Bounds on two electrons on five charges 3/2 (centred square, R = 1.5 bohr) carried over from other molecules

Two electrons move in the continuum around fixed point charges: X(2), X(3), X(4) and X(5) go round a square, at a distance R from X(1) at its centre, where R = 1.5. In atomic units Ĥ = h₁ + h₂ + 1/r₁₂, with h = −∇²/2 − (3/2)/r_X(1) − (3/2)/r_X(2) − (3/2)/r_X(3) − (3/2)/r_X(4) − (3/2)/r_X(5). Energies omit the Coulomb energy among the centres, 4·(9/4)/1.5 + 4·(9/4)/2.121 + 2·(9/4)/3 ≈ 11.743. The point group is D4h, with X(1) at (0, 0, 0) and X(2) at (1.50, 0, 0) and the others placed by symmetry. How well do certified results for other charges and sizes bound the energy E of its lowest singlet and triplet, with no new integral?

Bounds are rounded outwards (lower ones down, upper ones up), with L/κ and its weighted sum rounded down and the cost of missing charge up. Percentages come from the printed numbers.

Let another molecule have the certified lower bound L, and fit on some of these centres when enlarged κ times. Scaling gives κT − ΣZ/r + 1/r₁₂ ≥ L/κ with its charges Z, where T is the kinetic energy. Averaging over equivalent placings shares those charges out. From a library of solved molecules of comparable charge and size, a linear program picks some, with weights w that use no more repulsion than Ĥ has (Σw ≤ 1), and leave a share t = 1 − Σwκ ≥ 0 of T. If charges totalling z are missing once w is rounded down, they and tT are bounded like a hydrogenic atom, which costs z²/t for singlets and 5z²/(8t) for triplets. Then E is at least Σ wL/κ less that cost. Each row names a molecule, its charges and the centres that it is put on, and κ is the first two centres' distance here over that in the molecule (rounded up if irrational).

singlets of diatomics | L | κ | Z at X(1) | Z at X(2) | L/κ | w
Li₂⁴⁺ (3, 3) on X(1), X(2) | −11.539 | 1.5/2 = 0.75 | 3 | 0.75 | −15.386 | 0.5
Li₂⁴⁺ (3, 3) on X(2), X(3) | −10.670 | 2.12132/3 ≈ 0.70711 | 0 | 1.5 | −15.090 | 0.151
B₂⁸⁺ (5, 5) on X(2), X(4) | −29.508 | 3/2 = 1.5 | 0 | 2.5 | −19.672 | 0.294
C₂¹⁰⁺ (6, 6) on X(2), X(3) | −43.354 | 2.12132/1.5 ≈ 1.41422 | 0 | 3 | −30.656 | 0.053
weighted sum |  | 0.99772727 | 1.5 | 1.4955 | −17.3800 | 0.998

With z = 4·0.0045 and t = 0.00227273, E ≥ −17.3800 − 0.1426 = −17.5226.

singlets of up to four centres | L | κ | Z at X(1) | Z at X(2) | L/κ | w
He₃⁴⁺ (2, 2, 2) on X(2), X(1), X(4) | −7.305 | 1.5/2 = 0.75 | 2 | 1 | −9.740 | 0.303
Li₃⁷⁺ (3, 3, 3) on X(2), X(1), X(4) | −15.872 | 1.5/1.5 = 1 | 3 | 1.5 | −15.872 | 0.106
He₄⁶⁺ (2, 2, 2, 2) on X(2), X(3), X(4), X(5) | −9.692 | 2.12132/2 ≈ 1.06067 | 0 | 2 | −9.138 | 0.303
He₄⁶⁺ (2, 2, 2, 2) on X(1), X(2), X(4), X(3) | −12.906 | 1.5/1.25 = 1.2 | 2 | 1.5 | −10.755 | 0.287
weighted sum |  | 0.99903301 | 1.498 | 1.4985 | −10.4892 | 0.999

With z = 0.002 + 4·0.0015 and t = 0.00096699, E ≥ −10.4892 − 0.0662 = −10.5554.

singlets of up to five centres | L | κ | Z at X(1) | Z at X(2) | L/κ | w
H₅³⁺ (1, 1, 1, 1, 1) on X(1), X(2), X(3), X(4), X(5) | −4.372 | 1.5/2 = 0.75 | 1 | 1 | −5.830 | 0.486
He₄H⁷⁺ (1, 2, 2, 2, 2) on X(1), X(2), X(3), X(4), X(5) | −12.788 | 1.5/1.25 = 1.2 | 1 | 2 | −10.657 | 0.013
He₃H₂⁶⁺ (2, 2, 1, 2, 1) on X(1), X(2), X(3), X(4), X(5) | −17.071 | 1.5/0.8 = 1.875 | 2 | 1.5 | −9.105 | 0.027
He₅⁸⁺ (2, 2, 2, 2, 2) on X(1), X(2), X(3), X(4), X(5) | −15.761 | 1.5/1.25 = 1.2 | 2 | 2 | −13.135 | 0.472
weighted sum |  | 0.997125 | 1.497 | 1.4965 | −9.4175 | 0.998

With z = 0.003 + 4·0.0035 and t = 0.002875, E ≥ −9.4175 − 0.1006 = −9.5181. From above, the library's best singlet trial function for this shape, that of He₅⁸⁺ (2, 2, 2, 2, 2) on X(1), X(2), X(3), X(4), X(5), with κ = 1.2, has T ≤ 3.919, 1/r₁₂ ≤ 1.053 and Σ1/r ≥ 3.569 at X(1) and 1.699 at X(2)/X(3)/X(4)/X(5), so E ≤ 3.919/1.2² + (1.053 − 1.5·3.569 − 6·1.699)/1.2 ≤ −9.357.

triplets of diatomics | L | κ | Z at X(1) | Z at X(2) | L/κ | w
Li₂⁴⁺ (3, 3) on X(1), X(2) | −11.508 | 1.5/2 = 0.75 | 3 | 0.75 | −15.344 | 0.5
Li₂⁴⁺ (3, 3) on X(2), X(3) | −10.670 | 2.12132/3 ≈ 0.70711 | 0 | 1.5 | −15.090 | 0.151
B₂⁸⁺ (5, 5) on X(2), X(4) | −29.508 | 3/2 = 1.5 | 0 | 2.5 | −19.672 | 0.294
C₂¹⁰⁺ (6, 6) on X(2), X(3) | −43.352 | 2.12132/1.5 ≈ 1.41422 | 0 | 3 | −30.655 | 0.053
weighted sum |  | 0.99772727 | 1.5 | 1.4955 | −17.3589 | 0.998

With z = 4·0.0045 and t = 0.00227273, E ≥ −17.3589 − 0.0891 = −17.4480.

triplets of up to four centres | L | κ | Z at X(1) | Z at X(2) | L/κ | w
Li₃⁷⁺ (3, 3, 3) on X(2), X(1), X(4) | −15.531 | 1.5/1.5 = 1 | 3 | 1.5 | −15.531 | 0.245
He₄⁶⁺ (2, 2, 2, 2) on X(2), X(3), X(4), X(5) | −9.382 | 2.12132/2 ≈ 1.06067 | 0 | 2 | −8.846 | 0.279
He₄⁶⁺ (2, 2, 2, 2) on X(1), X(2), X(4), X(3) | −11.869 | 1.5/1.25 = 1.2 | 2 | 1.5 | −9.891 | 0.381
weighted sum |  | 0.99812693 | 1.497 | 1.497 | −10.0416 | 0.905

With z = 0.003 + 4·0.003 and t = 0.00187307, E ≥ −10.0416 − 0.0751 = −10.1167.

triplets of up to five centres | L | κ | Z at X(1) | Z at X(2) | L/κ | w
H₅³⁺ (1, 1, 1, 1, 1) on X(1), X(2), X(3), X(4), X(5) | −4.008 | 1.5/2 = 0.75 | 1 | 1 | −5.344 | 0.482
He₄H⁷⁺ (1, 2, 2, 2, 2) on X(1), X(2), X(3), X(4), X(5) | −16.104 | 1.5/0.8 = 1.875 | 1 | 2 | −8.589 | 0.017
HeH₄⁴⁺ (2, 1, 1, 1, 1) on X(1), X(2), X(3), X(4), X(5) | −8.726 | 1.5/1 = 1.5 | 2 | 1 | −5.818 | 0.017
He₅⁸⁺ (2, 2, 2, 2, 2) on X(1), X(2), X(3), X(4), X(5) | −14.484 | 1.5/1.25 = 1.2 | 2 | 2 | −12.070 | 0.482
weighted sum |  | 0.997275 | 1.497 | 1.497 | −8.6385 | 0.998

With z = 0.003 + 4·0.003 and t = 0.002725, E ≥ −8.6385 − 0.0517 = −8.6902. From above, the library's best triplet trial function for this shape, that of He₅⁸⁺ (2, 2, 2, 2, 2) on X(1), X(2), X(3), X(4), X(5), with κ = 1.2, has T ≤ 4.712, 1/r₁₂ ≤ 0.681 and Σ1/r ≥ 2.788 at X(1) and 1.787 at X(2)/X(3)/X(4)/X(5), so E ≤ 4.712/1.2² + (0.681 − 1.5·2.788 − 6·1.787)/1.2 ≤ −8.580.

Solving this system directly shows the losses. In brackets is each bound's distance from the direct upper bound, relative to the ionization energy (the ion's ground energy, from a separate trial function, less this level's upper bound: −5.141 + 9.389 = 4.248 for ¹A₁g, −5.141 + 8.608 = 3.467 for ³Eu):

spin | direct enclosure | direct, without electron repulsion | carried lower bounds | carried upper bound
singlet | [−9.3890838, −9.3890511] | −10.284 (21%) | −17.5226 (191%), −10.5554 (27%), −9.5181 (3.0%) | −9.357 (0.75%)
triplet | [−8.608283, −8.608131] | −9.170 (16%) | −17.4480 (255%), −10.1167 (44%), −8.6902 (2.4%) | −8.580 (0.81%)

The carried bounds alone put the triplet at least 0.6668 above the singlet.